Ising chain, with J₁, J₂, K and h

An infinite chain has spins σ = ±1. The energy is the sum over i of w = J₁σᵢ₋₁σᵢ + J₂σᵢ₋₂σᵢ + Kσᵢ₋₃σᵢ₋₁σᵢ − hσᵢ. Bound the least energy per site, E₀, over all sequences, for (J₁, J₂, K, h) = (−5, 8, 8, 17) and (3, 5, 4, 3).

A sequence is a walk v → v′ on 8 states, the last three symbols, and w(x) is the cost of appending x. For any function u, u(v′) − u(v) telescopes, so E₀ ≥ min [w + u(v′) − u(v)] over all steps. Any cycle's mean cost is an upper bound, and the best u reaches the minimum mean cycle.

For (−5, 8, 8, 17), no step is cheaper than appending + to −−+, so E₀ ≥ −5 − 8 − 8 − 17 = −38. Let fₖ(v) = min [w + fₖ₋₁(v′)], with f₀ = 0, be the least cost of k steps from v.

v | w(+) | w(−) | f₁ | f₂ | f₃ | f₄
+++ | −6 | 6 | −6 | −12 | −28 | −50
++− | −12 | 12 | −12 | −34 | −56 | −76
+−+ | −22 | 22 | −22 | −44 | −50 | −56
+−− | −28 | 28 | −28 | −66 | −88 | −94
−++ | −22 | 22 | −22 | −28 | −34 | −50
−+− | 4 | −4 | −4 | −32 | −70 | −92
−−+ | −38 | 38 | −38 | −60 | −66 | −72
−−− | −12 | 12 | −12 | −50 | −72 | −78

Cutting the walk into free pieces of k steps gives E₀ ≥ min fₖ/k = −38, −33, −88/3, −47/2. Karp's algorithm finds the cycle (+++−−), which gives E₀ ≤ −14, leaving gaps of 89%, 70%, 57%, 35%. Gaps are relative to the full range of the energy per site, from the minimum to the maximum mean cycle, 27. Take u = min [fₖ + 14k] over k = 0 to 4. Then no excess Δ = w + u(v′) − u(v) + 14 is negative:

v | u | Δ(+) | Δ(−)
+++ | 0 | 8 | 0
++− | −20 | 6 | 0
+−+ | −16 | 0 | 16
+−− | −46 | 0 | 58
−++ | −8 | 0 | 24
−+− | −36 | 38 | 0
−−+ | −32 | 0 | 48
−−− | −30 | 0 | 26

Δ vanishes along +−− → −−+ → −++ → +++ → ++− → +−−, which repeats (+++−−), so E₀ = (J₁ − 3J₂ − 3K − h)/5 = −14. No other cycle ties. A cheapest fault, …(+++−−) +++−+++−− (+++−−)…, pays 6 on ++− → +−+. Now vary h ≥ 0 alone. As E₀ is concave, certificates at the crossings and limits (not shown) prove the whole table.

a ground state | E₀ | range
(+++−−) | (−53 − h)/5 | 0 ≤ h ≤ 22
(+++−) | (−8 − h)/2 | 22 ≤ h ≤ 30
(+) | 11 − h | h ≥ 30

For (3, 5, 4, 3), no step is cheaper than appending + to +−−, so E₀ ≥ −3 − 5 − 4 − 3 = −15.

v | w(+) | w(−) | f₁ | f₂ | f₃ | f₄ | f₅ | f₆
+++ | 9 | −9 | −9 | −14 | −19 | −28 | −31 | −40
++− | −5 | 5 | −5 | −10 | −19 | −22 | −31 | −32
+−+ | −1 | 1 | −1 | −2 | −17 | −26 | −27 | −34
+−− | −15 | 15 | −15 | −24 | −25 | −32 | −37 | −44
−++ | 1 | −1 | −1 | −8 | −13 | −20 | −27 | −32
−+− | 3 | −3 | −3 | −18 | −27 | −28 | −35 | −40
−−+ | −9 | 9 | −9 | −10 | −17 | −22 | −29 | −36
−−− | −7 | 7 | −7 | −16 | −17 | −24 | −29 | −36

So E₀ ≥ min fₖ/k = −15, −12, −9, −8, −37/5, −22/3. Karp's algorithm finds the cycle (+++−+−−), which gives E₀ ≤ −39/7, leaving gaps of 65%, 44%, 24%, 17%, 13%, 12%. Gaps are relative to the full range, 102/7. Take u = min [fₖ + (39/7)k] over k = 0 to 6. Then no excess Δ = w + u(v′) − u(v) + 39/7 is negative:

v | u | Δ(+) | Δ(−)
+++ | −46/7 | 102/7 | 0
++− | −22/7 | 0 | 6/7
+−+ | −26/7 | 58/7 | 0
+−− | −90/7 | 0 | 200/7
−++ | 0 | 0 | 10/7
−+− | −72/7 | 106/7 | 0
−−+ | −24/7 | 0 | 54/7
−−− | −34/7 | 0 | 88/7

Δ vanishes along +−− → −−+ → −++ → +++ → ++− → +−+ → −+− → +−−, which repeats (+++−+−−), so E₀ = (−J₁ − J₂ − 7K − h)/7 = −39/7. No other cycle ties. A cheapest fault, …(+++−+−−) +++−− (+++−+−−)…, pays 6/7 on ++− → +−−. Now vary h ≥ 0 alone.

a ground state | E₀ | range
(++−+−−) | −16/3 | 0 ≤ h ≤ 4/3
(+++−+−−) | (−36 − h)/7 | 4/3 ≤ h ≤ 6
(+++−−) | (−24 − h)/5 | 6 ≤ h ≤ 28/3
(+++−) | (−4 − h)/2 | 28/3 ≤ h ≤ 28
(+) | 12 − h | h ≥ 28